SU(2) electrons at fillings 2/5, 3/5 and 11/10 of graphene's N = 2 Landau level, with Rytova–Keldysh screening

Electrons with two degenerate flavours on the infinite plane are confined to graphene's N = 2 Landau level, with ν particles per flux quantum. Lengths are in magnetic lengths ℓ, and energies in e²/ℓ. The sheet is polarizable, with screening length 0.6. The pair potential is v(r) = ∫₀^∞ exp(−z) dz/√(r² + 0.36z²), with transform v̂(k) = 2π/(k(1 + 0.6k)). The level's form factor is F = 1 − (3/4)x + (1/16)x², with x = k². We bound ε, the least interaction energy per particle less the uniform mean field, over all flavour states, in this projected model.

Bounds are rounded outwards: lower ones and their terms down, and upper ones (the trial states' energies) up. Gaps and percentages come from the printed numbers.

The guiding centres Rⱼ have a structure factor s = ⟨|Σⱼ exp(ik·Rⱼ)|²⟩/N ≥ 0, averaged over angles and without the mean density's peak. Write x = k² and [f] = ∫s f exp(−x/2) dx. A particle has on average aₘ = 2ν − 2(−1)ᵐ + [Lₘ] ≥ 0 partners of relative angular momentum m, with Laguerre's Lₘ(x). Swapping a pair's flavours gives −(−1)ᵐ, so the SU(2) generators' structure factor, also nonnegative, has moments [Lₘ]′ = 3 − (3/2)aₘ for even m and −3 + (1/2)aₘ for odd m. Pairs of holes can't be negative in number either, so aₘ ≥ 12 − 12/ν for odd m and 4 − 4/ν for even m. With U = (1 − (3/4)x + (1/16)x²)² v̂/(4π), ε = ε₀ + [U]/2, where ε₀ = −½∫U exp(−x/2) dx = −0.270748, rounded down. Since s ≥ 0, any W ≤ U has [W] ≤ [U], and any Y ≥ 0 has [Y] ≥ 0. A certificate is a W whose moment the constraints bound from below. Interval arithmetic proves each inequality for all x > 0.

ν = 2/5.
W = 0.02746L₀ + 0.017395L₂ + 0.01568L₃ + 0.00783L₄ + 0.00129L₅ = 0.069655 − 0.1196x + 0.124315x²/2 − 0.0599x³/6 + 0.01428x⁴/24 − 0.00129x⁵/120 ≤ U
Y = 0.00002L₀ + 0.00001L₂ = 0.00003 − 0.00002x + 0.00001x²/2 ≥ 0

x | 0.5 | 1 | 1.6 | 2.4 | 4 | 7.5 | 9.6 | 17.3
U | 0.2038 | 0.0305 | 0.0004 | 0.0324 | 0.1136 | 0.0850 | 0.0109 | 1.558
W | 0.0242 | 0.0028 | 0.0003 | 0.0215 | 0.0882 | 0.0848 | −0.0056 | 1.551
Y | 0.00002 | 0.00002 | 0.00001 | 0.00001 | 0.00003 | 0.0002 | 0.0003 | 0.0012

So [W] − [Y]′ = 0.07134 − 0.13931ν + 0.02749a₀ + 0.01741a₂ + 0.01568a₃ + 0.00783a₄ + 0.00129a₅, and ε ≥ −0.27075 + 0.00780 = −0.26295.

ν = 3/5. No short certificate was found that gains much.

ν = 11/10. No short certificate was found that gains much.

Upper bounds come from Hartree–Fock states with full flavours and one partly filled. Uniform occupation f of a flavour gives its particles fε₀.

State | ν = 2/5 | ν = 3/5 | ν = 11/10
uniform occupation | −0.1082 | −0.1624 | −0.2485
stripes | −0.2295 (period 5.6) | −0.2433 (period 5.6) | −0.2609 (period 7.1)
triangular Wigner crystal | −0.2232 | −0.2390 (of holes) | −0.2640
triangular crystal of 2-particle bubbles | −0.2369 | −0.2482 (of holes) | −0.2569
triangular crystal of 3-particle bubbles | −0.2301 | −0.2436 (of holes) | –
triangular crystal of 4-particle bubbles | −0.2136 | −0.2326 (of holes) | –

Optimized lower bounds follow, first from the pair constraints up to a given m, and last with one group of them left out.

Constraints | ν = 2/5 | ν = 3/5 | ν = 11/10 | Time
s ≥ 0 alone | −0.2708 | −0.2708 | −0.2708 | –
m ≤ 1 | −0.2708 | −0.2708 | −0.2708 | 0.05 s
m ≤ 3 | −0.2685 | −0.2708 | −0.2708 | 0.07 s
m ≤ 5 | −0.2629 | −0.2708 | −0.2708 | 0.09 s
m ≤ 7 | −0.2629 | −0.2707 | −0.2708 | 0.2 s
m ≤ 11 | −0.2628 | −0.2707 | −0.2708 | 0.2 s
m ≤ 15 | −0.2628 | −0.2707 | −0.2708 | 0.3 s
m ≤ 19 | −0.2628 | −0.2707 | −0.2708 | 0.5 s
m ≤ 19 without aₘ ≥ 0 | −0.2708 | −0.2708 | −0.2708 | –
m ≤ 19 without the flavour channel | −0.2628 | −0.2707 | −0.2708 | –
m ≤ 19 without hole pairs | – | – | −0.2708 | –

With gaps relative to the best trial energy:
At ν = 2/5, −0.2628 ≤ ε ≤ −0.2369 (11%); at maximal polarization, the pair constraints of the one partly filled flavour give ε ≥ −0.2618.
At ν = 3/5, −0.2707 ≤ ε ≤ −0.2482 (9.1%); at maximal polarization, the pair constraints of the one partly filled flavour give ε ≥ −0.2648.
At ν = 11/10, −0.2708 ≤ ε ≤ −0.2640 (2.6%); at maximal polarization, the pair constraints of the one partly filled flavour give ε ≥ −0.2646.

The first amplitudes at the relaxations' optima are uncertified, and 0 means under 0.0005. They're left out for ν = 3/5 and ν = 11/10.

m | 0 | 1 | 2 | 3 | 4 | 5 | 6 | 7
pseudopotential Vₘ | 0.456 | 0.366 | 0.342 | 0.305 | 0.267 | 0.234 | 0.212 | 0.195
ν = 2/5: aₘ with pair constraints | 0 | 1.21 | 0 | 0 | 0 | 0 | 2.96 | 3.73
in the best trial state | 0 | 1.14 | 0 | 0.86 | 0 | 1.68 | 0 | 2.07